Two strictly correlated electrons in a double dot

In continuous three-dimensional space, the density ρ is a sum of normalized Gaussians ∝ exp(−a|r − R|²) with centres R on the z axis: weight 1.25 with a = 1 at z = 0 and weight 0.75 with a = 4 at z = 1.5. At distance d the two electrons repel with 1/d. V is the least mean repulsion of any plan, a joint distribution of their positions with density ρ.

Bounds on V are rounded outwards (lower ones down, upper ones up). Percentages come from the printed numbers.

Let s be the distance from the z axis. Each electron has ⟨z⟩ = 0.562, a variance of 0.887 in z, and ⟨s²⟩ = 0.719. The mean d² is at most 4(0.887 + 0.719), which would need a fixed centre of mass. As 1/d is falling and convex in d², V ≥ 0.394, which misses by 8.4% of V (in percentages, the best upper bound below stands for V). Independent electrons would repel by 0.831 (uncertified).

Putting them on opposite sides of the axis keeps ρ and maximizes d² = (z − z′)² + (s + s′)², which leaves a transport problem in the half-plane of (z, s). On a mesh, a plan that pairs cells gives an upper bound. A bilinear Kantorovich potential with u(r) + u(r′) ≤ 1/d everywhere gives V ≥ ∫ρu. Both allow for the curvature of 1/d, at most 2/d³, inside the cells, and for the density beyond the mesh.
cells | V ≥ | V ≤ | gap/V | time
18×6 | 0.372 | 0.438 | 15% | 0.2 s
30×10 | 0.4188 | 0.4326 | 3.2% | 0.4 s
48×16 | 0.4272 | 0.4311 | 0.91% | 2 s
72×24 | 0.42915 | 0.43054 | 0.32% | 13 s
108×36 | 0.42976 | 0.43033 | 0.13% | 130 s

Moving the dots, with their shapes fixed (72×24 cells):
centres | V ≥ | V ≤
0, 0.375 | 0.5392 | 0.5414
0, 0.75 | 0.5105 | 0.5126
0, 2.25 | 0.3562 | 0.3573

The rest is uncertified, from the finest mesh. For an electron at a given z, the table has the density per unit length, the mean number to its left, its partner's mean position and distance, u on and off the axis, and half the Hartree potential on the axis, which an independent partner would give. Only the potentials' slopes are comparable.
z | per length | number to the left | partner's z | distance | u, s = 0 | u, s = 0.7 | ½v_H
−1.25 | 0.15 | 0.05 | 1.2 | 2.7 | 0.067 | 0.050 | 0.60
−1 | 0.26 | 0.10 | 1.3 | 2.6 | 0.105 | 0.085 | 0.68
−0.75 | 0.40 | 0.18 | 1.4 | 2.5 | 0.147 | 0.122 | 0.76
−0.5 | 0.55 | 0.30 | 1.4 | 2.4 | 0.192 | 0.162 | 0.84
−0.25 | 0.66 | 0.45 | 1.5 | 2.3 | 0.242 | 0.203 | 0.91
0 | 0.71 | 0.63 | 1.5 | 2.2 | 0.295 | 0.245 | 0.96
0.25 | 0.66 | 0.80 | 1.5 | 2.2 | 0.351 | 0.285 | 0.99
0.5 | 0.56 | 0.95 | 0.9 | 2.3 | 0.403 | 0.309 | 1.02
0.75 | 0.49 | 1.08 | 0.1 | 2.4 | 0.389 | 0.307 | 1.08
1 | 0.57 | 1.21 | −0.3 | 2.4 | 0.362 | 0.293 | 1.16
1.25 | 0.81 | 1.38 | −0.5 | 2.4 | 0.331 | 0.269 | 1.24
1.5 | 0.92 | 1.60 | −0.4 | 2.3 | 0.295 | 0.238 | 1.25
1.75 | 0.69 | 1.81 | −0.2 | 2.2 | 0.252 | 0.200 | 1.13
2 | 0.32 | 1.94 | 0.1 | 2.1 | 0.203 | 0.155 | 0.94

The plan has a correlation coefficient of −0.73 along the axis and −0.69 across it. Its mean d² is 5.511, against the limit of 6.42, and d has mean 2.339 and spread 0.20. With 1.08 electrons below z = 0.75, both lie on one side of it with probability 0.08; the least possible is 0.08, and independence gives 0.50.